The best shape of cluster for the Hubbard model on the square lattice at n = 1

Spin-½ electrons move on an infinite two-dimensional lattice. The bond vectors, in the lattice basis, are (1,0), (0,1). Each site has four bonds.

  H = −Σ_bonds t T_ij + Σ_sites (U/2) q_i²,

with T_ij = Σ_σ (c†_iσ c_jσ + h.c.) and q_i = n_i − 1. Here t = 1 and U = 1. There is n = 1 electron per site, and e is the ground-state energy per site.

Which of these clusters of five sites gives the highest lower bound on e? Sites are named by position, so 10 is the site at (1,0).
  (a) 00 01 02 10 12
  (b) 01 02 10 11 21
  (c) 01 10 11 12 21
  (d) 00 01 02 10 11

Bounds are rounded outwards (lower ones down, upper ones up), and a tiny safety margin can shift even round values. Gaps come from the printed numbers.

Averaging a ground state over the lattice's symmetries keeps its energy and gives equivalent terms equal means. So if a cluster operator h has the same total coefficient, for each type of term, as one cell of H, then e = ⟨h⟩, which is at least the lowest level λ of h over all sectors of particle number and Sᶻ. Particle–hole symmetry makes a chemical potential unnecessary. A cluster's means refer to the lowest state of h, or to a mixture if there are several. A cell has two bonds, so with the sites numbered as listed, equal weights are:
cluster | bonds | shape | weight of a bond | of a site
(a) | 12 14 23 35 | path | 1/2 | 1/5
(b) | 12 14 34 45 | tree | 1/2 | 1/5
(c) | 13 23 34 35 | star | 1/2 | 1/5
(d) | 12 14 23 25 45 | 4-ring, one dangling site | 2/5 | 1/5

Upper bounds come from trial states. Uncorrelated sites, filled at random so as to minimize just the on-site terms, have energy 0. A Hartree–Fock state in a doubled cell (local spins up to 0.03, hardly any net spin) gives e ≤ −1.3714. Separate strips holding 7/8 of the bonds, in matrix-product states of bond dimension 50, give e ≤ −1.2109. A gap is the distance from a lower bound to −1.3714, relative to the energy 1.3714 gained over the uncorrelated sites.

N lists the particle numbers in one optimal mixture, with uncertified probabilities.
cluster | equal weights | optimized weights | gap | N | seconds
(a) | −2.5070 | −2.4260 | 77% | 4 (0.174), 5 (0.653), 6 (0.173) | 0.2
(b) | −2.3972 | −2.0729 | 51% | 2 (0.013), 3 (0.061), 4 (0.142), 5 (0.569), 6 (0.142), 7 (0.061), 8 (0.012) | 0.2
(c) | −1.8660 | −1.7656 | 29% | 2 (0.016), 3 (0.045), 4 (0.236), 5 (0.382), 6 (0.236), 7 (0.069), 8 (0.016) | 0.1
(d) | −2.0235 | −1.8018 | 31% | 4 (0.10), 5 (0.79), 6 (0.10), others (0.01) | 0.1

Cluster (c) is best either way. More bonds do not settle it: (d) has 5, against 4 in (c). Reweighting helps (b) most, by 0.3243.

The weights of (a) round to
  h = −1.34(T_12 + T_23)/2 − 0.66(T_14 + T_35)/2 + 0.32(q_1² + q_3²)/2 + 0.19 q_2² − 0.01(q_4² + q_5²)/2.
With 0, 1, 2, … electrons the lowest levels are about 0.50, −0.67, −1.73, −2.10, −2.426, −2.426, −2.426, −2.10, −1.73, −0.67, 0.50. The proved minimum gives e ≥ −2.4261. A separate certificate, not shown, has less rounded coefficients, and its own minimum over all particle numbers gives −2.4260.

The weights of (d) round to
  h = −1.01(T_12 + T_25)/2 − 0.94(T_14 + T_45)/2 − 0.05 T_23 + 0.31 q_2² − 0.03 q_3² + 0.22 q_4².
The levels are about 0.50, −0.62, −1.67, −1.804, −1.804, −1.804, −1.804, −1.804, −1.67, −0.62, 0.50. The proved minimum gives e ≥ −1.8037. A separate certificate with less rounded coefficients gives −1.8018.

For (c), h is the sum over rows of the coefficient times the average of the operators.
operators | equal share | mean at equal shares (uncertified) | optimized coefficient, rounded
q_i², total 0.5:
  q_1², q_2², q_4², q_5² | 4/5 | 0.21 | 0
  q_3² | 1/5 | 0.48 | 0.5
The terms that leave no choice add −2(T_13 + T_23 + T_34 + T_35)/4.
The levels are about 0.50, −0.78, −1.766, −1.766, −1.766, −1.766, −1.766, −1.766, −1.766, −0.78, 0.50. The proved minimum gives e ≥ −1.7656. Equal weights let ⟨q_3²⟩ exceed ⟨q_1²⟩ by 0.27, and the optimum brings both to about 0.44.

The gap 0.3942 of (c) splits among the terms of H by the difference of their uncertified means:
term | coefficient per site | mean in the bound | in the best trial state | part of the gap
T_ij | −2 | 0.992 | 0.810 | 0.364
q_i² | 0.5 | 0.438 | 0.498 | 0.030

Two shapes can share H, each adding its own λ. Pairing (c) with (a), (b) or (d) gains nothing at this precision.

Result: −1.7656 ≤ e ≤ −1.3714, a gap of 29%. The lower bound comes from cluster (c), as worked above.

With U set to zero, the optimized bounds become (a) −2.6667, (b) −2.3095, (c) −2.0001 and (d) −2.0001, so now (c) and (d) tie for best.